Ground-state bootstrap of an anharmonic well in a magnetic field

A spinless particle of unit mass and charge moves in ℝ², with ħ = 1, in a uniform field B = 2 across the plane. H = ½(p − A)² + V, with A = ½B(−y, x) and
  V = −0.5(x² + y²) + 0.5(x² + y²)² − 2x.
Bound the ground energy E₀ on both sides.

Bounds, including those on V and trial energies, are rounded outwards (lower ones down, upper ones up). Widths, growth factors and percentages come from the printed numbers, and keep two significant digits.

Expanded,
  H = 0.5p_x² + 0.5p_y² − xp_y + yp_x + 0.5x⁴ + x²y² + 0.5y⁴ − 2x.
Means are averaged over the symmetry y → −y with complex conjugation. The equations of motion are
  i[H, x] = p_x + y
  i[H, y] = p_y − x
  i[H, p_x] = p_y − 2x³ − 2xy² + 2
  i[H, p_y] = −p_x − 2x²y − 2y³
and stationarity gives
  O = y: ⟨p_y⟩ − ⟨x⟩ = 0
  O = p_x: ⟨p_y⟩ − 2⟨x³⟩ − 2⟨xy²⟩ + 2 = 0
  O = xy: ⟨xp_y⟩ + ⟨yp_x⟩ − ⟨x²⟩ + ⟨y²⟩ = 0
  O = xp_x: ⟨p_x²⟩ + ⟨xp_y⟩ + ⟨yp_x⟩ − 2⟨x⁴⟩ − 2⟨x²y²⟩ + 2⟨x⟩ = 0
  O = yp_y: ⟨p_y²⟩ − ⟨xp_y⟩ − ⟨yp_x⟩ − 2⟨x²y²⟩ − 2⟨y⁴⟩ = 0
No operator lowers the ground energy, so ⟨O†[H, O]⟩ ≥ 0:
  O = x − iy: −⟨xp_y⟩ + ⟨yp_x⟩ + ⟨x²⟩ + ⟨y²⟩ + 1 ≥ 0
  O = p_x + ip_y: −⟨p_x²⟩ − ⟨p_y²⟩ + 2⟨x³p_y⟩ − 2⟨x²yp_x⟩ + 2⟨xy²p_y⟩ − 2⟨y³p_x⟩ − 2⟨p_y⟩ + 4⟨x²⟩ + 4⟨y²⟩ ≥ 0
  O = p_x − ip_y: ⟨p_x²⟩ + ⟨p_y²⟩ − 2⟨x³p_y⟩ + 2⟨x²yp_x⟩ − 2⟨xy²p_y⟩ + 2⟨y³p_x⟩ + 2⟨p_y⟩ + 4⟨x²⟩ + 4⟨y²⟩ ≥ 0
  O = p_x − ix: −⟨p_x²⟩ + ⟨xp_y⟩ − ⟨yp_x⟩ − 2⟨x⁴⟩ − 2⟨x²y²⟩ + 3⟨x²⟩ + ⟨y²⟩ + 2⟨x⟩ + 0.5 ≥ 0
  O = p_y − iy: −⟨p_y²⟩ + ⟨xp_y⟩ − ⟨yp_x⟩ − 2⟨x²y²⟩ − 2⟨y⁴⟩ + ⟨x²⟩ + 3⟨y²⟩ + 0.5 ≥ 0
Products of x and p are Weyl-ordered.

The lowest Landau level and V ≥ −2.088, which a sum of squares proves, give E₀ ≥ −1.088. With mixed moments, H equals −0.01 + v†Gv, where the positive pivots of G's Gaussian elimination show that it is a sum of squares:
  v = (p_y, ip_x, x² + y², iy, x, 1), G = [0.5, −0.257, 0, −0.788, −0.5, 0; −0.257, 0.5, 0.346, 0.5, 0.571, −0.706; 0, 0.346, 0.5, 0.09, 0, −0.636; −0.788, 0.5, 0.09, 1.272, 0.87, −0.183; −0.5, 0.571, 0, 0.87, 1.272, −0.654; 0, −0.706, −0.636, −0.183, −0.654, 1.369], pivots ≈ 0.50, 0.37, 0.17, 0.0056, 0.0037, 0.0057
So E₀ ≥ −0.01.

By themselves, squares O†O with O above weight 2 add nothing, since their leading terms can't cancel. They count in the rows that impose both ⟨O†O⟩ ≥ 0 and ⟨O†[H, O]⟩ ≥ 0. The weights are 1 for x and y and 2 for each momentum. The table has the least and greatest ⟨H⟩ that the constraints allow, for all O up to a weight, from exactly checked semidefinite duals. The width between them is relative to E₀ − min V ≈ 2.18.

constraints | free moments | lower | upper | width | seconds
squares only | 16 | −0.002 | none | — | 0.02
both, weight 2 | 12 | −0.002 | 0.52 | 0.24 | 0.04
both, weight 3 | 26 | 0.0954 | 0.1004 | 0.0023 | 0.1
both, weight 4 | 42 | 0.0966693 | 0.096682 | 5.8×10⁻⁶ | 0.5
both, weight 5 | 69 | 0.09667141 | 0.09667142 | 4.6×10⁻⁹ | 2

A trial state with 46 oscillator states a mode gives E₀ ≤ 0.09667142. With constraints left out at weight 3, each bound's distance from the opposite end of the best interval, [0.09667141, 0.09667142], grows by the factor in brackets:

restriction | lower | upper
momenta appear in no product | 0.081 (×12) | 0.45 (×95)
no O above weight 2 mixes variables | 0.0884 (×6.5) | 0.140 (×12)
⟨O†[H, O]⟩ ≥ 0 only to weight 2, stationarity kept | −0.002 (×78) | 0.52 (×110)
⟨O†O⟩ only to weight 2 | 0.077 (×15) | 0.22 (×33)

With ⟨H⟩ at most the trial state's energy, the constraints bound other means, beside uncertified values.

mean of | certified at weight 3 | an optimum with squares only
L = xp_y − yp_x | [0.7898, 0.7945] | 0.76
x² + y² | [1.2674, 1.2705] | 1.27
x | [0.8792, 0.8813] | 0.85
x² − y² | [0.6909, 0.6951] | 0.58
(x² + y²)² | [2.3496, 2.3564] | 2.20

The trial states (x + iy)ᵐ exp(−(x² + y²)/4v) have energies
  m = 0: 0.25/v + 4v² ≤ 1.191 at v = 0.32
  m = 1: 0.5/v − 1 + 12v² ≤ 1.727 at v = 0.28
At B = 0, weight 3 and a trial state put the ground energy in [−0.1616, −0.1582], so the diamagnetic shift is in [0.25487, 0.25828]. Keeping the zero-field state adds B²⟨x² + y²⟩/8 ≈ 0.636, which is 150% above the shift's upper bound. In other fields, at weight 3:

B | E₀ | ⟨xp_y − yp_x⟩
1 | [−0.0934, −0.0844] | [0.3678, 0.3747]
3 | [0.3733, 0.3760] | [1.2794, 1.2833]
4 | [0.7124, 0.7141] | [1.8253, 1.8280]